Quantum Max Cut on a graph with 7 vertices and 9 edges

On 7 qubits, hᵢⱼ = (1 − SWAPᵢⱼ)/2 projects on a singlet. Bound the top eigenvalue λ of Σ hᵢⱼ over the 9 edges 1–2, 1–7, 2–3, 3–4, 3–5, 4–5, 4–6, 5–6, 6–7.

Bounds are rounded outwards (lower ones down, upper ones up). Percentages come from the printed bounds, and the share of λ that the matching achieves is rounded down.

Any state's score bounds λ from below. A maximum cut, {1,3,6} | {2,4,5,7}, misses 4–5, and scores 8/2 as a product state. Singlets on the matching 1–7, 3–5, 4–6 leave 1/4 on the other edges, and score 3 + 6/4 = 4.5.

From above, a star of d edges has Σh ≤ (d+1)/2, so the positive parts of 2⟨h⟩ − 1 form a fractional matching. Its dual, yᵢ + yⱼ ≥ 1 with y = 1/2 on every vertex, gives λ ≤ (9 + 3.5)/2 = 6.25.

Squares of Hermitian operators are nonnegative, and expand by h² = h and {hᵢⱼ, hᵢₖ} = (hᵢⱼ + hᵢₖ − hⱼₖ)/2. Images are under the 4 symmetries generated by (4 5) and (2 7)(3 6).
  (3 − 2(h₁₂ + h₁₇))² = 9 − 6(h₁₂ + h₁₇) − 2h₂₇, weight 2
  (3 − 2(h₁₂ + h₂₃))² = 9 − 6(h₁₂ + h₂₃) − 2h₁₃, weight 1, 2 images
  (2 − (h₂₃ + h₃₄ + h₃₅))² = 4 − 2(h₂₃ + h₃₄ + h₃₅) − 0.5(h₂₄ + h₂₅ + h₄₅), weight 6, 2 images
  (3 − 2(h₃₄ + h₃₅ + h₄₅))² = 9 − 6(h₃₄ + h₃₅ + h₄₅), weight 1, 2 images
The weighted sum is ≥ 0, with constant 2×9 + 2×9 + 2×6×4 + 2×9 = 102. Dropping non-edges, each coefficient of −h should reach 18:
  1–2, 1–7: 2×6 + 6 = 18
  2–3, 6–7: 6 + 6×2 = 18
  3–4, 3–5, 4–6, 5–6: 6×2 + 6 = 18
  4–5: 2×6×0.5 + 2×6 = 18
So λ ≤ 102/18 < 5.6667.

Diagonalization certifies 5.34968 ≤ λ ≤ 5.34969. Measured from the lower end, the stars are 17% off and these squares 5.9%. At level k of a hierarchy, a semidefinite program finds the best sum of squares of degree-k polynomials in Paulis or swaps:
  Pauli level 1 (10 moments): λ ≤ 7.5001, 40% off
  swap level 1 (47 moments): λ ≤ 5.4240, 1.4% off
  Pauli level 2 (47 moments): λ ≤ 5.3626, 0.24% off
  swap level 2 (81 moments, 0.7 s): λ ≤ 5.34969, <0.001% off

Uncertified ⟨h⟩ at swap level 1 (in brackets, the top eigenstate), for one edge of each symmetry class: 0.72 (0.73) on 1–2, 0.65 (0.59) on 2–3, 0.64 (0.68) on 3–4, 0.13 (0.00) on 4–5. The relaxation puts 7.557 on the 21 pairs within {1…7}, where a total spin ≥ 1/2 allows (7 − 1)(7 + 3)/8 = 7.5. That constraint alone gives 5.4148, closing 12% of the gap.

Total spin 7/2 scores 0. For each lower total spin S, the top eigenvalue, and its bound from swap level 1 with ⟨hS²⟩ = S(S+1)⟨h⟩ imposed:
  S = 5/2, irrep [6,1], dimension 7 − 1 = 6: x/2 ≈ 2.430, where x³ − 9x² + 23x − 14 = 0; bound 2.431
  S = 3/2, irrep [5,2], dimension 21 − 7 = 14: 4.291; bound 4.351
  S = 1/2, irrep [4,3], dimension 35 − 21 = 14: x/2 ≈ 5.350, where x⁴ − 25x³ + 210x² − 671x + 655 = 0; bound 5.407
Only S = 1/2 has a bound reaching λ.

By the printed squares alone, the matching achieves 4.5/5.6667 ≥ 79.4% of λ.